Weighted clusters for the SU(6) Heisenberg model on the stacked kagome lattice, J = (1, 1)

SU(6) spins, each with six colours, sit on the infinite stacked kagome lattice (identical layers directly above each other). Its 3D cell has three sites (A1 to A3), and A2(0,1,0) is A2 shifted by (0,1,0) cells. Each cell's nine bonds form two symmetry classes:
class 1, J₁ = 1: A1–A2, A1–A2(0,1,0), A1–A3, A1–A3(−1,1,0), A2–A3, A2–A3(−1,0,0) (in a layer, making sheets)
class 2, J₂ = 1: A1–A1(0,0,1), A2–A2(0,0,1), A3–A3(0,0,1) (between layers, making chains)
H = Σ J Pᵢⱼ counts each bond once. Pᵢⱼ swaps two sites' colours. Bound the ground-state energy per site, e.

Bounds are rounded outwards (lower ones down, upper ones up), and a tiny safety margin can shift even round values. Unless stated otherwise, gaps and percentages come from the printed numbers.

Let p₁, p₂ be the means of ⟨P⟩ over each class. Then e = 2p₁ + p₂. The contents of Young diagrams with at most six rows show 4p₁ + 2p₂ ≥ −5 on a six-arm star (A1, A2, A3, A1(0,0,1), A1(0,0,−1), A2(0,1,0), A3(−1,1,0)). Multiplying by 0.5 gives e ≥ −2.5000.

Any state bounds e from above. These repeat a unit along the given cell vectors, perhaps with commuting or disjoint gates on top, so that interval arithmetic can evaluate them on the infinite lattice.
optimized unit | repeated by | e ≤
six unentangled spins | (1,0,0) (0,1,0) (0,0,2) | 10⁻⁶
one 6-site cluster | (1,0,0) (0,1,0) (0,0,2) | −1.2499
one 6-site cluster joined by three 2-site gates | (1,0,0) (0,1,0) (0,0,2) | −1.2499

For Anderson's cluster bound, spread one cell's total couplings, 6 for p₁ and 3 for p₂, over the matching terms in a cluster, to make an operator W. Averaged over its symmetry copies, ⟨W⟩ = 3e in the ground state, so e ≥ λ/3 for its lowest eigenvalue λ. The weights can be tuned, and other terms added with weights that cancel over equivalent places, since neither changes that average. These are four of 20 clusters tried with tuned weights, each the best trade-off of bound and simplicity in its size range, except III, picked as a weaker contrast:
I, a class-2 bond with one of its ten neighbours: A1, A1(0,0,1), A2
II, A1 with its six neighbours: A1, A1(0,0,1), A1(0,0,−1), A2, A3, A2(0,1,0), A3(−1,1,0)
III, a class-1 bond with three of its nine neighbours and two further sites: A1, A2, A3, A1(0,−1,0), A2(0,1,0), A3(0,0,1), A3(0,0,−1)
IV, A1 with its six neighbours and two further sites: A1, A2, A3, A2(0,1,0), A3(−1,1,0), A1(0,0,1), A1(0,0,−1), A2(0,0,1), A2(0,0,−1)

The table has certified lower bounds on e, with the number of free weights in brackets. The gap is from a row's best bound to the best trial state's energy, relative to 1.7499, that state's depth below the infinite-temperature energy 0.5.
cluster | sites | bonds by class | equal weights | tuned weights | added pair terms | added three-site terms | gap | seconds
I | 3 | 1+1 | −3.0001 | none free | none free | not run | 100% | <0.1
II | 7 | 6+2 | −2.6667 | −2.5001 (1) | none free | none free | 71% | 0.5
III | 7 | 5+2 | −2.7408 | −2.7283 (2) | none free | none free | 84% | 0.4
IV | 9 | 8+4 | −2.3631 | −2.2607 (7) | −2.2288 (15) | not run | 56% | 2
On IV, tuned weights close 9.2% of the gap from −2.3631 and added pair terms 2.9%.

Number the sites of IV from 1 to 9. Each row's terms share its weight evenly.
for | terms | equal weight | mean in a ground state of that W | tuned weight
p₁ | 1–2 | 0.75 | −0.731 | 1.978
p₁ | 1–3 | 0.75 | −0.920 | 0.394
p₁ | 1–4 | 0.75 | −0.732 | 1.168
p₁ | 1–5 | 0.75 | −0.732 | 1.168
p₁ | 2–3 | 0.75 | −0.937 | 0.616
p₁ | 4–5 | 0.75 | −1.000 | −0.175
p₁ | 6–8, 7–9 | 1.5 | −0.936 | 0.851
p₂ | 1–6, 1–7 | 1.5 | −0.501 | 1.722
p₂ | 2–8, 2–9 | 1.5 | −0.762 | 1.278
Equal weights let p₁ be −1.000 on 4–5 but −0.731 on the equivalent 1–2. Tuning gives these two terms the weights −0.18 and 2.0, and both means become −0.907 in a mixture of the tuned W's lowest states. For the Young diagrams [3,2,1,1,1,1], [2,2,2,1,1,1], [4,1,1,1,1,1], [2,2,2,2,1], [3,3,1,1,1], W's lowest levels are −6.7825, −6.7822, −6.6195, −6.0457, −5.9881, and no other sector goes below the least of them. With these rounded weights, interval Cholesky factorization proves W ≥ −6.7825, so e ≥ −2.2609. The table's −2.2607 comes from a separate certificate, with the weights tuned to seven decimals.

That optimum still tells apart operators that the lattice makes equivalent. Added terms equalize the sets (a), (b) and (c) in turn, each the best of up to four tried, using seven of the eight further free weights.
set | added terms | mean just before its turn | weight
(a) | P on 1–8, 1–9 | −0.100 | 0.453
(a) | P on 2–6, 2–7 | −0.386 | −0.178
(a) | P on 3–6, 3–7 | −0.299 | −0.165
(a) | P on 3–8, 3–9 | −0.181 | 0.081
(a) | P on 4–6, 4–7 | −0.321 | −0.096
(a) | P on 5–6, 5–7 | −0.321 | −0.095
(b) | P on 2–5 | −0.859 | 0.224
(b) | P on 3–4 | −0.914 | −0.224
(c) | P on 2–4 | −0.868 | 0.224
(c) | P on 3–5 | −0.952 | −0.224
The nine earlier weights are now 1.233, 1.534, 1.447, 1.447, 0.139, −0.227, 0.427, 2.183, 0.817. With this rounding, W ≥ −6.6880, so e ≥ −2.2294, a gain of 0.0315. With unrounded weights, the three steps bring 87.5%, 3.1% and 9.4% of the gain. The table's −2.2288 comes from a separate certificate, with all 15 free weights tuned to seven decimals.

The best lower bound is the table's entry for IV with added pair terms, whose certificate isn't printed. So −2.2288 ≤ e ≤ −1.2499, which is 1.2499 to 2.2288 below the unentangled state's 0.
uncertified mean | optimum of cluster IV | best trial state | difference × coefficient in e
p₁ | −0.9286 | −0.4167 | 1.0238
p₂ | −0.3716 | −0.4167 | −0.0451
The last column adds up to 0.9787, which differs from cluster IV's gap of 0.9789 owing to rounding.

Retuning cluster II, without added terms, at other values of J₂ gives these bounds, beside its uncertified means:
J₂ | e ≥ | p₁ | p₂
0.25 | −2.1251 | −1.00 | −0.50
0.5 | −2.2501 | −1.00 | −0.50
0.75 | −2.3751 | −1.00 | −0.50
1.25 | −2.7501 | −0.75 | −1.00
1.5 | −3.0001 | −0.75 | −1.00
2 | −3.5001 | −0.75 | −1.00